Temple and Lehmann bounds for a Coulomb, logarithmic and linear potential for strangeonium in the s wave

In the continuum in three dimensions, H = −2∇² + V(r), in GeV and GeV⁻¹, for two quarks of mass 0.5, with V(r) = −0.25/r + 0.2 ln r + 0.1r. Bound the lowest level E with ℓ = 0, using N-term polynomials in r times r e^(−0.4r) or in r² times r e^(−0.05r²) as reduced radial functions. Errors are relative to the kinetic energy.

Bounds are rounded outwards (lower ones down, upper ones up), and Temple's parameter ρ is rounded down. Errors and the gap come from the printed numbers.

Temple's bound, E ≥ ⟨H⟩ − σ²/(ρ − ⟨H⟩) with σ² = ⟨H²⟩ − ⟨H⟩², follows from (H − E)(H − ρ) ≥ 0. It needs a ρ above ⟨H⟩ and no higher than the rest of this sector's spectrum. Interval arithmetic shows V ≥ 1.7604 − 0.00603288/sinh²(0.14r) − 1.6464 sech²(0.14r). That Pöschl–Teller potential, a constant plus 2[α²s(s − 1)/sinh²(αr) − α²b(b + 1) sech²(αr)] with α = 0.14, s = 0.81 and b = 6, adds 2[−α²(b − s − 2n)²] to that constant for n nodes. It therefore has its second level at 1.7604 + 2[−(0.14·3.19)²] ≈ 1.3615, so take ρ = 1.36. For reference, node counting gives 0.79177747 < E < 0.79177748, with a kinetic energy near 0.321. The tables give the N-term Ritz upper bound, that state's variance and Temple bound, and Lehmann's lower bound. Brackets give errors from the middle of the node count's interval.

For u = r e^(−0.4r), Hu/u = 1.35/r − 0.32 + 0.1r + 0.2 ln r. ⟨1/r⟩ = 2/5 = 0.4, ⟨r⟩ = 15/4 = 3.75 and ⟨ln r⟩ ≈ 1.14593, so ⟨H⟩ ≈ 0.824186. The square is 1.8225/r² − 0.864/r + 0.3724 − 0.064r + 0.01r² + 0.04 ln²(r) + 0.54 ln(r)/r − 0.128 ln r + 0.04r ln r, so ⟨H²⟩ ≈ 0.58320 − 0.34560 + 0.37240 − 0.24000 + 0.18750 + 0.06832 + 0.13952 − 0.14668 + 0.22189 ≈ 0.8406 and σ² ≈ 0.1613. Temple subtracts 0.1613/0.5358 ≈ 0.3010.
With u normalized and ru added, the matrices of 1, H and H² are S ≈ [[1, 3.75], [3.75, 18.75]], H ≈ [[0.824186, 3.13445], [3.13445, 19.266]] and G ≈ [[0.840554, 2.30588], [2.30588, 23.1482]]. From the unrounded entries, Ritz's equation is λ² − 2.39170λ + 1.29152 ≈ 0. Lehmann's bound, the best Temple bound in the span, is the root below ρ of det(G − ρH − λ(H − ρS)), here λ² − 8.23762λ + 5.68449 ≈ 0.
N | Ritz | its σ² | its Temple bound | Lehmann
1 | 0.825 (10%) | 0.1613 | 0.523 (84%) | 0.523 (84%)
2 | 0.824 (10%) | 0.1856 | 0.477 (98%) | 0.760 (9.9%)
3 | 0.8002 (2.6%) | 0.0279 | 0.750 (13%) | 0.7884 (1.1%)
4 | 0.79239 (0.19%) | 0.002265 | 0.7883 (1.1%) | 0.7906 (0.37%)
6 | 0.79198 (0.063%) | 0.00208 | 0.7883 (1.1%) | 0.79127 (0.16%)
8 | 0.7917813 (0.0012%) | 0.0000985 | 0.79160 (0.055%) | 0.791726 (0.016%)
At N = 8 (0.1 s), the Ritz state's innermost 1% of probability carries 86% of σ², and its outermost 1% carries 6%. The node count's ρ = 1.408 would take Lehmann's bound to 0.791757 (0.0064%).

For u = r e^(−0.05r²), Hu/u = −0.25/r + 0.6 + 0.1r − 0.02r² + 0.2 ln r. ⟨1/r⟩ = √10/(5√π) ≈ 0.3568248, ⟨r⟩ = 2√10/√π ≈ 3.568248, ⟨r²⟩ = 15 and ⟨ln r⟩ ≈ 1.169538, so ⟨H⟩ ≈ 0.801526. The square is 0.0625/r² − 0.3/r + 0.31 + 0.13r − 0.014r² − 0.004r³ + 0.0004r⁴ + 0.04 ln²(r) − 0.1 ln(r)/r + 0.24 ln r + 0.04r ln r − 0.008r² ln r, so ⟨H²⟩ ≈ 0.012500 − 0.107047 + 0.310000 + 0.463872 − 0.210000 − 0.285460 + 0.150000 + 0.064061 − 0.030783 + 0.280689 + 0.194496 − 0.180345 ≈ 0.66198 and σ² ≈ 0.01954. Temple subtracts 0.01954/0.5585 ≈ 0.03499.
Adding r²u gives S ≈ [[1, 15], [15, 375]], H ≈ [[0.801526, 12.253], [12.253, 406.469]] and G ≈ [[0.661983, 10.3876], [10.3876, 489.39]]. From the unrounded entries, Ritz's equation is λ² − 2.26300λ + 1.17106 ≈ 0. Lehmann's is λ² − 2.63490λ + 1.43229 ≈ 0.
N | Ritz | its σ² | its Temple bound | Lehmann
1 | 0.8016 (3.1%) | 0.0195 | 0.766 (8.0%) | 0.766 (8.0%)
2 | 0.8010 (2.9%) | 0.0195 | 0.766 (8.0%) | 0.766 (8.0%)
3 | 0.7944 (0.82%) | 0.0113 | 0.774 (5.5%) | 0.779 (4.0%)
4 | 0.7936 (0.57%) | 0.00962 | 0.776 (4.9%) | 0.779 (4.0%)
6 | 0.79252 (0.23%) | 0.00667 | 0.780 (3.7%) | 0.7826 (2.9%)
8 | 0.79219 (0.13%) | 0.00522 | 0.7829 (2.8%) | 0.7842 (2.4%)
At N = 8 (0.7 s), the Ritz state's innermost 1% of probability carries 72% of σ², and its outermost 1% carries 3%.

With ρ = 1.36, the tables give at best 0.791726 ≤ E ≤ 0.7917813, a gap of 0.017%.